Casimir bounds for a Heisenberg magnet in a field on an open chain of four sites

Site i has spin sᵢ and spin vector Sᵢ (ħ = 1). Enclose the lowest eigenvalue E₀ of
  (a) H = 3S₁·S₂ + S₂·S₃ + S₃·S₄ − (3/2)Σᵢ Sᵢᶻ, with all spins 1/2
  (b) H = S₁·S₂ + 3S₂·S₃ + S₃·S₄ − (7/2)Σᵢ Sᵢᶻ, with spin 3/2 on sites 1 and 4; 1/2 on sites 2 and 3
  (c) H = S₁·S₂ + 2S₂·S₃ + S₃·S₄ − 2Σᵢ Sᵢᶻ, with all spins 1/2
  (d) H = 3S₁·S₂ + 3S₂·S₃ + S₃·S₄ − 4Σᵢ Sᵢᶻ, with all spins 1/2

Bounds are rounded outwards (lower ones down, upper ones up). Percentages come from the rounded numbers as printed.

(a) Giving each term its own lowest eigenvalue, E₀ ≥ −27/4. Larger blocks can do better, and the addition of angular momenta solves some of them.

If the spins of two groups of sites add up to p ≥ q, the scalar product of their spin vectors is at least −q(p + 1). Two groups of sites whose spins add up to p and q have, at total spin S, a scalar product of at least [S(S+1) − p(p+1) − q(q+1)]/2. When a block's field μ equals one of its allowed values of S, S(S+1)/2 − μS is least there. Allowing single bonds to take shares of the field, write H as the sum of the left sides in
  (1/2)(−S₃ᶻ) ≥ −1/4
  (1/2)(−S₄ᶻ) ≥ −1/4
  (3/2)S₁·S₂ ≥ −(3/2)·(1/2)·(3/2) = −9/8
  (3/2)[S₁·S₂ − (S₁ + S₂)ᶻ] ≥ (3/2)[(2 − 2·(3/4))/2 − 1] = −9/8
  S₂·S₃ ≥ −(1/2)·(3/2) = −3/4
  S₃·S₄ − (S₃ + S₄)ᶻ ≥ (2 − 2·(3/4))/2 − 1 = −3/4
The shared terms add up: −1/2 − 1 = −3/2 for S₃ᶻ, S₄ᶻ; 3/2 + 3/2 = 3 for S₁·S₂. So E₀ ≥ −17/4 = −4.25.

Allowing stars (a site with some of its neighbours), write H as the sum of the left sides in
  (1/2)(−S₄ᶻ) ≥ −1/4
  S₁·S₂ ≥ −3/4
  S₁·S₂ − (S₁ + S₂)ᶻ ≥ −3/4
  S₃·S₄ − (S₃ + S₄)ᶻ ≥ −3/4
  (2/3)S₂·(S₁ + S₃) ≥ −(2/3)·(1/2)·2 = −2/3
  (1/3)[S₂·(S₁ + S₃) − (3/2)(S₁ + S₂ + S₃)ᶻ] ≥ (1/3)[(15/4 − 3/4 − 2)/2 − 9/4] = −7/12
Here −1/2 − 1 = −3/2 for S₄ᶻ; 1 + 1 + 2/3 + 1/3 = 3 for S₁·S₂; −1 − (1/3)·(3/2) = −3/2 for S₁ᶻ, S₂ᶻ, S₃ᶻ; 2/3 + 1/3 = 1 for S₂·S₃. So E₀ ≥ −15/4 = −3.75.

For an upper bound, take the state with
  the singlet S₁·S₂ = −3/4
  S₃ᶻ = S₄ᶻ = 1/2
A bond between separate factors of the state gives ⟨Sᵢᶻ⟩⟨Sⱼᶻ⟩. This gives ⟨H⟩ = 3·(−3/4) + (1/2)·(1/2) − 3/2 = −7/2 = −3.5.

Hence −3.75 ≤ E₀ ≤ −3.5, a gap of 7.1% of the trial energy's depth below the spectrum's mean (at 0). Numerically (uncertified) E₀ ≈ −3.5864, so the lower bound has 65% of the slack.

(b) Term by term, E₀ ≥ −75/4.

Allowing single bonds to take shares of the field, write H as the sum of the left sides in
  (3/2)(−S₁ᶻ) ≥ −9/4
  (3/2)(−S₄ᶻ) ≥ −9/4
  S₁·S₂ − 2(S₁ + S₂)ᶻ ≥ (6 − 15/4 − 3/4)/2 − 4 = −13/4
  (3/2)S₂·S₃ ≥ −9/8
  (3/2)[S₂·S₃ − (S₂ + S₃)ᶻ] ≥ −9/8
  S₃·S₄ − 2(S₃ + S₄)ᶻ ≥ (6 − 3/4 − 15/4)/2 − 4 = −13/4
Here −3/2 − 1·2 = −7/2 for S₁ᶻ, S₄ᶻ, S₃ᶻ; −1·2 − 3/2 = −7/2 for S₂ᶻ; 3/2 + 3/2 = 3 for S₂·S₃. So E₀ ≥ −53/4 = −13.25. Allowing stars gains nothing.

For an upper bound, take the state with
  the singlet S₂·S₃ = −3/4
  S₁ᶻ = S₄ᶻ = 3/2
This gives ⟨H⟩ = 3·(−3/4) − (7/2)·3 = −51/4 = −12.75.

Hence −13.25 ≤ E₀ ≤ −12.75, a gap of 3.9% of the trial energy's depth below the spectrum's mean (at 0). Numerically E₀ ≈ −12.9294, so the lower bound has 64% of the slack.

(c) Term by term, E₀ ≥ −7.

Allowing single bonds to take shares of the field, write H as the sum of the left sides in
  −S₁ᶻ ≥ −1/2
  −S₄ᶻ ≥ −1/2
  S₁·S₂ − (S₁ + S₂)ᶻ ≥ (2 − 2·(3/4))/2 − 1 = −3/4
  S₂·S₃ ≥ −(1/2)·(3/2) = −3/4
  S₂·S₃ − (S₂ + S₃)ᶻ ≥ −3/4
  S₃·S₄ − (S₃ + S₄)ᶻ ≥ −3/4
Here −1 − 1 = −2 for S₁ᶻ, S₄ᶻ, S₂ᶻ, S₃ᶻ; 1 + 1 = 2 for S₂·S₃. So E₀ ≥ −4. Allowing stars gains nothing.

For an upper bound, take the state with
  the singlet S₂·S₃ = −3/4
  S₁ᶻ = S₄ᶻ = 1/2
This gives ⟨H⟩ = 2·(−3/4) − 2 = −7/2 = −3.5.

Hence −4 ≤ E₀ ≤ −3.5, a gap of 14% of the trial energy's depth below the spectrum's mean (at 0). Numerically E₀ ≈ −3.6180, so the lower bound has 76% of the slack.

(d) Term by term, E₀ ≥ −53/4.

Allowing single bonds to take shares of the field, write H as the sum of the left sides in
  −S₁ᶻ ≥ −1/2
  2(−S₃ᶻ) ≥ −1
  3(−S₄ᶻ) ≥ −3/2
  3[S₁·S₂ − (S₁ + S₂)ᶻ] ≥ 3[(2 − 2·(3/4))/2 − 1] = −9/4
  2S₂·S₃ ≥ −2·(1/2)·(3/2) = −3/2
  S₂·S₃ − (S₂ + S₃)ᶻ ≥ −3/4
  S₃·S₄ − (S₃ + S₄)ᶻ ≥ −3/4
Here −1 − 3 = −4 for S₁ᶻ; −2 − 1 − 1 = −4 for S₃ᶻ; −3 − 1 = −4 for S₄ᶻ, S₂ᶻ; 2 + 1 = 3 for S₂·S₃. So E₀ ≥ −33/4 = −8.25.

Allowing stars, write H as the sum of the left sides in
  (7/2)(−S₄ᶻ) ≥ −7/4
  (1/2)[S₁·S₂ − (S₁ + S₂)ᶻ] ≥ (1/2)[(2 − 2·(3/4))/2 − 1] = −3/8
  (1/2)[S₃·S₄ − (S₃ + S₄)ᶻ] ≥ −3/8
  (1/6)S₂·(S₁ + S₃) ≥ −(1/6)·(1/2)·2 = −1/6
  (7/3)[S₂·(S₁ + S₃) − (3/2)(S₁ + S₂ + S₃)ᶻ] ≥ (7/3)[(15/4 − 3/4 − 2)/2 − 9/4] = −49/12
  (1/2)S₃·(S₂ + S₄) ≥ −(1/2)·(1/2)·2 = −1/2
Here −7/2 − 1/2 = −4 for S₄ᶻ; 1/2 + 1/6 + 7/3 = 3 for S₁·S₂; −1/2 − (7/3)·(3/2) = −4 for S₁ᶻ, S₂ᶻ, S₃ᶻ; 1/2 + 1/2 = 1 for S₃·S₄; 1/6 + 7/3 + 1/2 = 3 for S₂·S₃. So E₀ ≥ −29/4 = −7.25.

For an upper bound, take the state with
  S₂ and S₁ + S₃ (spin 1) coupled to spin 1/2 up, with scalar product −1 and ⟨S₁ᶻ⟩ = ⟨S₃ᶻ⟩ = 1/3, ⟨S₂ᶻ⟩ = −1/6
  S₄ᶻ = 1/2
In a group of sites at its largest spin p, Sᵢ acts as sᵢ/p times the group's spin, and an inner bond gives sᵢsⱼ. The moments follow from a rule: if spins p and q are coupled to total spin S with Sᶻ = S, the first has the mean z component [S(S+1) + p(p+1) − q(q+1)]/(2S + 2). This gives ⟨H⟩ = 3·(−1/2) + 3·(−1/2) + (1/3)·(1/2) − 4 = −41/6 ≤ −6.8333.

Hence −7.25 ≤ E₀ ≤ −6.8333, a gap of 6.1% of the trial energy's depth below the spectrum's mean (at 0). Numerically E₀ ≈ −6.8575, so the lower bound has 94% of the slack.